Weighted Anderson clusters for the spin-3/2 Heisenberg ladder with staggered dimerization

Each cell n ∈ ℤ has spins aₙ and bₙ of length 3/2 (ħ = 1), and

H = Σₙ [bₙ·aₙ₊₁ + 1.5 aₙ·bₙ₊₁ + 2 aₙ·bₙ].

Bound the ground-state energy per cell, e, by sharing each coupling among its copies in a finite cluster, equally and then optimally.

Gaps and percentage ranges come from the printed, rounded bounds, and the ranges are rounded outwards (lower ends down, upper ends up).

If the translates of K add up to H, then e is at least K's lowest level. All bounds are verified and rounded outwards. On the consecutive sites a₁, b₁, a₂, b₂ (written a₁…b₂), equal shares give

K = b₁·a₂ + (3/2) a₁·b₂ + a₁·b₁ + a₂·b₂.

For total spin 0, with a₁ + b₁ of length 0, 1, 2 or 3, the matrix is [[−15/2, 25√3/8, 0, 0], [25√3/8, −27/4, √15, 0], [0, √15, −21/4, 3√35/8], [0, 0, 3√35/8, −3]]. The lowest sectors of K begin at −13.5293 for total spin 0 (4 multiplets), −12.435 for 1 (9), −10.238 for 2 (11) and −6.924 for 3 (10). So e ≥ −13.530.

On a₁…a₃, equal shares give

K = (1/2) (b₁·a₂ + b₂·a₃) + (3/2) a₁·b₂ + a₁·b₁ + a₂·b₂.

The lowest sectors of K begin at −11.531 for total spin ½ (20 multiplets), −12.7134 for 3/2 (34), −11.563 for 5/2 (36) and −9.638 for 7/2 (30). So e ≥ −12.714.

The lowest multiplet has ⟨b₁·a₂⟩ = −2.87 and ⟨b₂·a₃⟩ = −2.22; ⟨a₁·b₁⟩ = −2.98 and ⟨a₂·b₂⟩ = −2.83. To first order, moving part of a positive coupling to a copy with a higher mean raises the level. Optimizing and rounding gives

K = b₂·a₃ + 1.5 a₁·b₂ + 0.25 a₁·b₁ + 1.75 a₂·b₂.

The lowest sectors of K begin at −12.4823 for total spin 3/2, −12.226 for 5/2, −11.835 for 7/2 and −11.274 for 9/2. So e ≥ −12.483. This cluster's −12.480 in the table below uses the shares before rounding.

Matrix-product states of bond dimension χ give e ≤ −11.169 (χ = 2), −11.755 (χ = 4), −11.903 (χ = 8), −11.947 (χ = 16), −11.959 (χ = 32) and −11.961 (χ = 48). For 5 of the 7 clusters tried, picked by their results, the table has the lower bound with equal shares, that level's total spin, and the bound with optimized shares. A gap is the distance to −11.961 as a fraction of |e| ≈ 11.961.

cluster | spins | states | equal shares | total spin | gap | optimized | gap | time
a₁…b₂ | 4 | 256 | −13.530 | 0 | 13% | −13.530 | 13% | 0.01 s
a₁…a₃ | 5 | 1024 | −12.714 | 3/2 | 6.3% | −12.480 | 4.3% | 0.06 s
a₁…b₃ | 6 | 4096 | −12.736 | 0 | 6.5% | −12.480 | 4.3% | 0.2 s
b₁…a₄ | 6 | 4096 | −12.574 | 0 | 5.1% | −12.480 | 4.3% | 0.1 s
a₁…a₄ | 7 | 16384 | −12.407 | 3/2 | 3.7% | −12.284 | 2.7% | 0.6 s

So −12.284 ≤ e ≤ −11.961. The lower bound comes from the row a₁…a₄, whose shares are listed below. On a₁…b₃ optimizing gains 0.256. With the rest kept equal, reweighting bₙ·aₙ₊₁ alone recovers under 0.1% of the unrounded gain; aₙ·bₙ₊₁ alone, under 0.1%; aₙ·bₙ alone, over 99.9%.

On a₁…a₄, the rounded shares below, listed from left to right, prove e ≥ −12.284. At the optimum, some state of the lowest level gives all copies of a term one mean. The means are uncertified.

term | copies' means at equal shares | new shares | common mean at the optimum | trial state
bₙ·aₙ₊₁ | −2.53, −2.48, −2.37 | 0.32, 0.28, 0.4 | −2.438 | −2.310
aₙ·bₙ₊₁ | −2.78, −2.69 | 0.48, 1.02 | −2.687 | −2.558
aₙ·bₙ | −3.09, −2.74, −2.93 | 0.13, 1.13, 0.74 | −2.907 | −2.907

The classical energy is −10.125, so fluctuations deepen it by 18.1 to 21.4%. Linear spin-wave theory gives −11.8614, above [−12.284, −11.961].

With coupling J on aₙ·bₙ, the cluster a₁…a₃ has these rounded best shares. The upper bounds use χ ≤ 16.

J | equal-share bound | shares of bₙ·aₙ₊₁ | aₙ·bₙ | e ≥ | e ≤
0.5 | −8.824 | 0, 1 | 0, 0.5 | −8.465 | −7.985
1 | −9.976 | 0, 1 | 0, 1 | −9.683 | −9.191
3 | −15.730 | 0, 1 | 0.5, 2.5 | −15.518 | −14.960
4 | −18.906 | 0, 1 | 0.75, 3.25 | −18.696 | −18.137